Delsarte–Yudin bounds for 50 axes on ℝP⁹ with the Gaussian core exp(−5r²)

N = 50 undirected axes in ℝ¹⁰ act as classical particles. Two at an angle θ have the distance r = sin θ. The energy E sums exp(−5r²) over all 1225 pairs, and E₀ is its minimum.

Bounds are rounded outwards (lower ones down, upper ones up). Gaps come from the printed bounds.

With t = cos²θ, a pair has f(t) = exp(5t − 5). The zonal polynomials of ℝP⁹ are P₁ = (10t − 1)/9, P₂ = (56t² − 24t + 1)/33, P₃ = (1344t³ − 1120t² + 210t − 5)/429, P₄ = (8448t⁴ − 10752t³ + 4032t² − 448t + 7)/1287, … By the addition theorem, each structure factor S_k = 1 + (1/25) Σ_pairs P_k(t) is a sum of squares. For h = Σ c_k P_k,
E = 1250 c₀ − 25 h(1) + Σ_pairs (f − h) + 25 Σ_(k≥1) c_k S_k,
so E₀ ≥ 1250 c₀ − 25 h(1) if h ≤ f and c₁, c₂, … ≥ 0.

Where should h touch f? The uniform moments are ⟨t^j⟩ = 1/10, 1/40, … If S₁ to S_m vanished, a particle's 49 partners would have Σ t^j = 50⟨t^j⟩ − 1 = 4, 1/4, … up to j = m. Rule m, the Gauss or Radau quadrature for these sums, puts w partners at each root t of a polynomial. As f's derivatives are nonnegative, its Hermite interpolant there is an h ≤ f. Each has c_k ≥ 0, and proves E₀ ≥ 25 Σ w f. The last column is the rule's own 1 + Σ w P_(m+1)(t), which no real configuration can make negative. All entries are calculated from the unrounded t and w.
m | polynomial | t (w) | f(t) | lower bound | S_(m+1)
1 | 49t − 4 | 0.082 (49) | 0.01013 | 12.414 | 0.13
At m = 2 the rule needs w = −15 at t = 0. Rule 1 has S₃ = 1.6, S₄ = 0.69, S₅ = 1.1, S₆ = 0.98, S₇ = 0.98, and nothing negative up to k = 12, so by duality those degrees add nothing.

The tangent at t = 0.08 is, to 6 decimals,
h = 0.010052 + 0.050259(t − 0.08)
= 0.006031 + 0.050259t
= 0.011057 + 0.045233 P₁.
Here f − h = (t − 0.08)² f⁽²⁾(ξ)/2 ≥ 0, h(1) = 0.05629 and E₀ ≥ 12.41.

The best of 1000 numerical descents has, numerically, 6 kinds of site (16 + 16 + 8 + 4 + 4 + 2), with t from 5×10⁻⁵ to 0.166. Its verified energy gives 12.414 ≤ E₀ ≤ 12.581. Random positions average 18.078, so the correlation energy (the amount that the upper bound saves) is 5.497. Relative to the correlation energy, the gap is 3.0% at degree 1.

Of the remaining gap of 0.167, Σ (f − h) supplies 94.3% (all shares are uncertified, and from unrounded values). Here the trial's pairs are assigned to the relaxed optimum's nearest shell in t:
r | partners, relaxed | partners, trial | share of gap
0.958 | 49.0 | 49 | 94.3%
The S_k supply 5.7%. Forbidding P_k at degree 1 adds the last column to the relative gap. A 0 means zero within the solvers' tolerance.
k | c_k | relaxed S_k | trial S_k | share of gap | loss
1 | 0.0456 | 0 | 0.0084 | 5.7% | 76%

No slack term can exceed the gap, so a ground state has every r ≥ 0.55 (by interval bounds on the last f − h; the trial's least is 0.913) and S₁ ≤ 0.167/(25c₁) ≤ 0.15.